Heat-bath dynamics of sequences of 4 letters with forbidden neighbours

Each site of an infinite chain holds one of a, b, c, d. There may be no string bc, bd, cb, cd, db or dc. A configuration's weight has a factor 3 for each a and 2 for each d. At rate 1 each site is redrawn given all the others. Bound the generator's gap Δ in equilibrium.

All bounds are rounded outwards (lower ones down, upper ones up). The percentage width comes from the printed bounds, as does the percentage after “at least”, which is rounded down.

Minus the generator is H = Σhᵢ, with projectors hᵢ = 1 − (conditional average over site i). In each context, with a dot for that site, the odds of a:b:c:d are
3:1:1:2 in a·a
3:1:0:0 in a·b b·a b·b
3:0:1:0 in a·c c·a c·c
3:0:0:2 in a·d d·a d·d
Elsewhere its value is forced.
The moves connect all fillings of 2 or more sites, so only constants are invariant.

Path coupling gives Δ ≥ κ if a one-site difference between two copies always heals faster, by κ, than it spreads. The same update rule extends to forbidden configurations, so the copies may pass through those. The difference heals at rate 1, and spreads at the total variation by which it shifts a neighbour's law. When the site beyond is a, b, c, d, that is:
difference | either side | worst total
a/b | 3/7, 0, 1/4, 2/5 | 6/7
a/c | 3/7, 1/4, 0, 2/5 | 6/7
a/d | 2/7, 1/4, 1/4, 0 | 4/7
b/c | 1/4, 1/4, 1/4, 0 | 1/2
b/d | 2/5, 1/4, 0, 2/5 | 4/5
c/d | 2/5, 0, 1/4, 2/5 | 4/5
So κ = 1 − 6/7 = 1/7.

H² is H plus anticommutators, and only nearby ones can be negative. They obey {hᵢ,hⱼ} ≥ −c(hᵢ + hⱼ), with c the largest canonical correlation below 1 between the two sites, given the rest. The leading cases, one for each nonzero value:
context | joint weights | c²
a··a | [[9,3,3,6], [3,1,0,0], [3,0,1,0], [6,0,0,4]] | (16x − 1)(19600x² − 3481x + 144) = 0, x = 0.112
a··b | [[9,3,0,0], [3,1,0,0], [3,0,0,0], [6,0,0,0]] | 3/28
a··d | [[9,0,0,6], [3,0,0,0], [3,0,0,0], [6,0,0,4]] | 4/35
b··c | [[3,0,1,0], [1,0,0,0], [0,0,0,0], [0,0,0,0]] | 1²/(4·1·4·1) = 1/16
b··d | [[3,0,0,2], [1,0,0,0], [0,0,0,0], [0,0,0,0]] | 2²/(5·1·4·2) = 1/10
So c ≤ 0.339: H² ≥ (1 − 2c)H gives Δ ≥ 0.322.

The transfer matrix on a, b, c, d is [[3,1,1,2], [3,1,0,0], [3,0,1,0], [3,0,0,2]]. From (x − 1)(x³ − 6x² − x + 12) = 0 its top eigenvalue is 5.817, with left vector (1, 0.2076, 0.2076, 0.5239) and right (1, 0.6228, 0.6228, 0.7859). Unrounded, these give P(aa) = 0.309, P(ab) = 0.064, P(ac) = 0.064, P(ad) = 0.162, P(ba) = 0.064, P(bb) = 0.013, P(ca) = 0.064, P(cc) = 0.013, P(da) = 0.162, P(dd) = 0.085.

Upper bounds. A test function Σₓe^(ikx)uₓ gives Δ ≤ f/S, its Dirichlet form over its variance, per site. Below, [w] is 1 where the string w occurs and 0 elsewhere. For u = [b] − [d] at k = 0, f sums probability × rate × |change|² over one direction of each move that contributes: a(b→a)a 0.0531 × 3/7 × 1; a(b→a)b 0.0110 × 3/4 × 1; a(c→b)a 0.0531 × 1/7 × 1; a(d→a)a 0.106 × 3/7 × 1; a(d→a)d 0.0556 × 3/5 × 1; a(d→b)a 0.106 × 1/7 × 4; a(d→c)a 0.106 × 1/7 × 1; b(b→a) 0.0133 × 3/4 × 1; d(d→a) 0.0848 × 3/5 × 1. S is the Fourier sum of the covariances at all distances, and both come from unrounded values. The best few distinct bounds from each length of string, with k the best multiple of π/2 or π/3 for each u:
u | mean | covariance at distance 0, 1, … | k | S | f | Δ ≤
[a] | 0.599 | 0.240, −0.0497, 0.0131 | π | 0.3728 | 0.2117 | 0.568
[d] | 0.247 | 0.186, 0.0240, 0.0121 | 0 | 0.2635 | 0.1600 | 0.608
[a] − [b] | 0.521 | 0.404, −0.0779, 0.0208 | π | 0.613 | 0.357 | 0.583
[b] − [d] | −0.169 | 0.295, 0.0695, 0.0188 | 0 | 0.484 | 0.254 | 0.525
[ab] | 0.0641 | 0.0600, −0.00411, 0.00157 | 0 | 0.05468 | 0.04721 | 0.864
[dd] | 0.0848 | 0.0776, 0.0220, 0.00283 | 0 | 0.131 | 0.137 | 1.05
Optimizing u on 2, 3, 4, 5 sites (6, 18, 48, 132 parameters, 0.1 s) gives Δ ≤ 0.4947, 0.48543, 0.48539, 0.48539 at k = 0.

Lower bounds. Let εₘ be the least nonzero level of m consecutive terms with the worst fixed boundary. Terms more than 1 apart commute, so their products are ≥ 0, and ‖h‖ ≤ 1. Squaring the block and adding its translates, as Knabe did, then gives Δ ≥ (mεₘ − 1)/(m − 1). Gosset and Mozgunov's weights j(m + 1 − j) on the terms give (35/32)(ε₅ − 1/7) at m = 5. A semidefinite program also finds a γ for which H² − γH splits into positive m-term pieces and positive distant products, so Δ ≥ γ.
m | largest matrix | εₘ ≥ | that boundary | Knabe | Gosset–Mozgunov | unknowns in the program | γ | seconds
2 | 10 | 0.6619 | a…d | 0.3238 | 0.3238 | 15 | 0.329 | 0.06
3 | 28 | 0.5798 | b…b | 0.3697 | 0.388 | 171 | 0.4756 | 0.1
4 | 76 | 0.5543 | a…a | 0.405 | 0.421 | 1449 | 0.48518 | 1
5 | 208 | 0.5344 | a…a | 0.418 | 0.428 | – | not run | 0.09

So 0.48518 ≤ Δ ≤ 0.48539, a width of 0.043% of the upper bound. The level ε₅ exceeds Δ by at least 10%.